Weighted clusters for the spin-1/2 Heisenberg model on the bond-decorated CdSO₄ net, J = (0.8, 1)

Spins 1/2 sit on the infinite CdSO₄ net with an extra site on every bond. Its 3D cell has six sites (A1, A2, B1, B2, C1, C2), and B1(−1,0,0) is B1 shifted by (−1,0,0) cells. Each cell's eight bonds form two symmetry classes:
class 1, J₁ = 0.8: A1–B1, A1–B1(−1,0,0), A2–B2, A2–B2(0,1,0) (making chains)
class 2, J₂ = 1: A1–C1, A1–C2, A2–C1, A2–C2(0,0,−1) (making chains)
H = Σ J Sᵢ·Sⱼ counts each bond once, with ħ = 1. Bound the ground-state energy per site, e.

Bounds are rounded outwards (lower ones down, upper ones up), and a tiny safety margin can shift even round values. Gaps and percentages come from the printed numbers.

Let c₁, c₂ be the means of ⟨S·S⟩ over each class. Then e = (8/15)c₁ + (2/3)c₂. Adding angular momenta shows c₁ + 2c₂ ≥ −5/4 on a three-arm star (A1, B1, C1, C2) and 2c₁ + 2c₂ ≥ −3/2 on a four-arm star (A1, B1, C1, C2, B1(−1,0,0)). Multiplying by 2/15 and 0.2 and summing gives e ≥ −0.4667.

Any state bounds e from above. These repeat a unit along the given cell vectors, perhaps with commuting or disjoint gates on top, so that interval arithmetic can evaluate them on the infinite lattice.
optimized unit | repeated by | e ≤
six unentangled spins | (1,0,0) (0,1,0) (0,0,1) | −0.3 + 10⁻⁶
six spins with 8 commuting gates exp(−iθSᶻSᶻ), one a bond, in local axes | (1,0,0) (0,1,0) (0,0,1) | −0.4166
one 12-site cluster | (1,0,0) (0,1,0) (0,0,2) | −0.3970
one 12-site cluster joined by three 4-site gates | (1,0,0) (0,2,0) (0,1,−1) | −0.4271

For Anderson's cluster bound, spread one cell's total couplings, 3.2 for c₁ and 4 for c₂, over the matching terms in a cluster, to make an operator W. Averaged over its symmetry copies, ⟨W⟩ = 6e in the ground state, so e ≥ λ/6 for its lowest eigenvalue λ. The weights can be tuned, and other terms added with weights that cancel over equivalent places, since neither changes that average. These are six of 45 clusters tried with tuned weights, each the best trade-off of bound and simplicity in its size range, except V, picked as a weaker contrast:
I, A1 with its four neighbours: A1, B1, B1(−1,0,0), C1, C2
II, C1 with its two neighbours and five further sites: C1, A1, A2, C2(0,0,−1), B1, B1(−1,0,0), B2, B2(0,1,0)
III, C1 with its two neighbours and six further sites: C1, A1, A2, C2, C2(0,0,−1), B1, B2, B1(−1,0,0), B2(0,1,0)
IV, A1 with its four neighbours and eight further sites: A1, B1, B1(−1,0,0), C1, C2, A2, A2(0,0,1), C1(0,0,1), C2(0,0,−1), B2, B2(0,1,0), B2(0,0,1), B2(0,1,1)
V, C1 with its two neighbours and ten further sites: C1, A1, A2, C2, C2(0,0,−1), B1, B2, B1(−1,0,0), B2(0,1,0), A1(1,0,0), A1(−1,0,0), A2(0,1,0), A2(0,−1,0)
VI, A1 with its four neighbours and ten further sites: A1, B1, B1(−1,0,0), C1, C2, A1(1,0,0), A1(−1,0,0), A2, A2(0,0,1), C1(0,0,1), C2(0,0,−1), B2, B2(0,1,0), B2(0,0,1), B2(0,1,1)

The table has certified lower bounds on e, with the number of free weights in brackets. The gap is from a row's best bound to the best trial state's energy, relative to that energy's magnitude, 0.4271.
cluster | sites | bonds by class | equal weights | tuned weights | added pair terms | added four-site terms | gap | seconds
I | 5 | 2+2 | −0.4524 | none free | none free | none free | 5.9% | <0.1
II | 8 | 4+3 | −0.4664 | −0.4500 (3) | −0.4434 (7) | −0.4433 (28) | 3.8% | 0.2
III | 9 | 4+4 | −0.4455 | −0.4435 (1) | −0.4394 (2) | −0.4392 (5) | 2.8% | 0.1
IV | 13 | 6+6 | −0.4429 | −0.4406 (3) | −0.4380 (10) | −0.4378 (88) | 2.5% | 12
V | 13 | 8+4 | −0.5377 | −0.4433 (2) | −0.4390 (4) | −0.4387 (24) | 2.7% | 7
VI | 15 | 8+6 | −0.4780 | −0.4401 (4) | −0.4374 (11) | not run | 2.4% | 8
On VI, tuned weights close 74% of the gap from −0.4780 and added pair terms 5.3%.

Number the sites of IV from 1 to 13. Each row's terms share its weight evenly.
for | terms | equal weight | mean in a ground state of that W | tuned weight
c₁ | 1–2, 1–3 | 16/15 | −0.370 | 1.7
c₁ | 6–10, 6–11, 7–12, 7–13 | 32/15 | −0.353 | 1.5
c₂ | 1–4, 1–5 | 4/3 | −0.362 | 2.1
c₂ | 4–6, 5–7 | 4/3 | −0.343 | 1.2
c₂ | 6–9, 7–8 | 4/3 | −0.427 | 0.7
Equal weights let c₂ be −0.427 on 6–9 but −0.343 on the equivalent 4–6. Tuning gives these two terms the weights 0.35 and 0.60, and both means become −0.368 in a mixture of the tuned W's lowest states. For total Sᶻ = 3/2, 5/2, 7/2, 9/2, 11/2, W's lowest levels are −2.6442, −2.6442, −2.6442, −1.6721, −0.6350, and no other sector goes below the least of them. With these rounded weights, interval Cholesky factorization proves W ≥ −2.6442, so e ≥ −0.4407. The table's −0.4406 comes from a separate certificate, with the weights tuned to seven decimals.

That optimum still tells apart operators that the lattice makes equivalent. Added terms equalize the set below, the best of up to four tried, using two of the seven further free weights.
added terms | mean beforehand | weight
S·S on 2–4, 2–5, 3–4, 3–5 | 0.232 | 0.52
S·S on 4–10, 4–11, 5–12, 5–13 | 0.225 | −1.081
S·S on 8–12, 8–13, 9–10, 9–11 | 0.250 | 0.561
The five earlier weights are now 1.776, 1.424, 2.225, 1.031, 0.744. With this rounding, W ≥ −2.6301, so e ≥ −0.4384, a gain of 0.0023. The table's −0.4380 comes from a separate certificate, with all ten free weights tuned to seven decimals.

The best lower bound is the table's entry for VI with added pair terms, whose certificate isn't printed. So −0.4374 ≤ e ≤ −0.4271, which is 0.1271 to 0.1374 below the unentangled state's −0.3. Quantum Monte Carlo on 1536 sites at temperature 1/40 gives an uncertified −0.4289 ± 0.0001, 83% of the way from the lower bound to the upper.
uncertified mean | optimum of cluster VI | best trial state | difference × coefficient in e
c₁ | −0.3635 | −0.3340 | 0.0157
c₂ | −0.3653 | −0.3735 | −0.0055
The last column adds up to 0.0102, which differs from cluster VI's gap of 0.0103 owing to rounding.

Retuning cluster IV, without added terms, at other values of J₁ gives these bounds, beside its uncertified means:
J₁ | e ≥ | c₁ | c₂
0.2 | −0.3222 | −0.20 | −0.44
0.4 | −0.3540 | −0.27 | −0.42
0.6 | −0.3943 | −0.33 | −0.40
1 | −0.4914 | −0.39 | −0.34
1.2 | −0.5454 | −0.42 | −0.32
1.6 | −0.6604 | −0.44 | −0.28
Used as a trial state at another J₁, the original ground state has energy e + ((2/3)c₁)(J₁ − 0.8), which can't be below that row's bound. Since e ≤ −0.4271, J₁ = 1.6 gives c₁ ≥ (−0.6604 + 0.4271)/(8/15) ≥ −0.438 and J₁ = 0.4 gives c₁ ≤ (−0.3540 + 0.4271)/(−4/15) ≤ −0.274.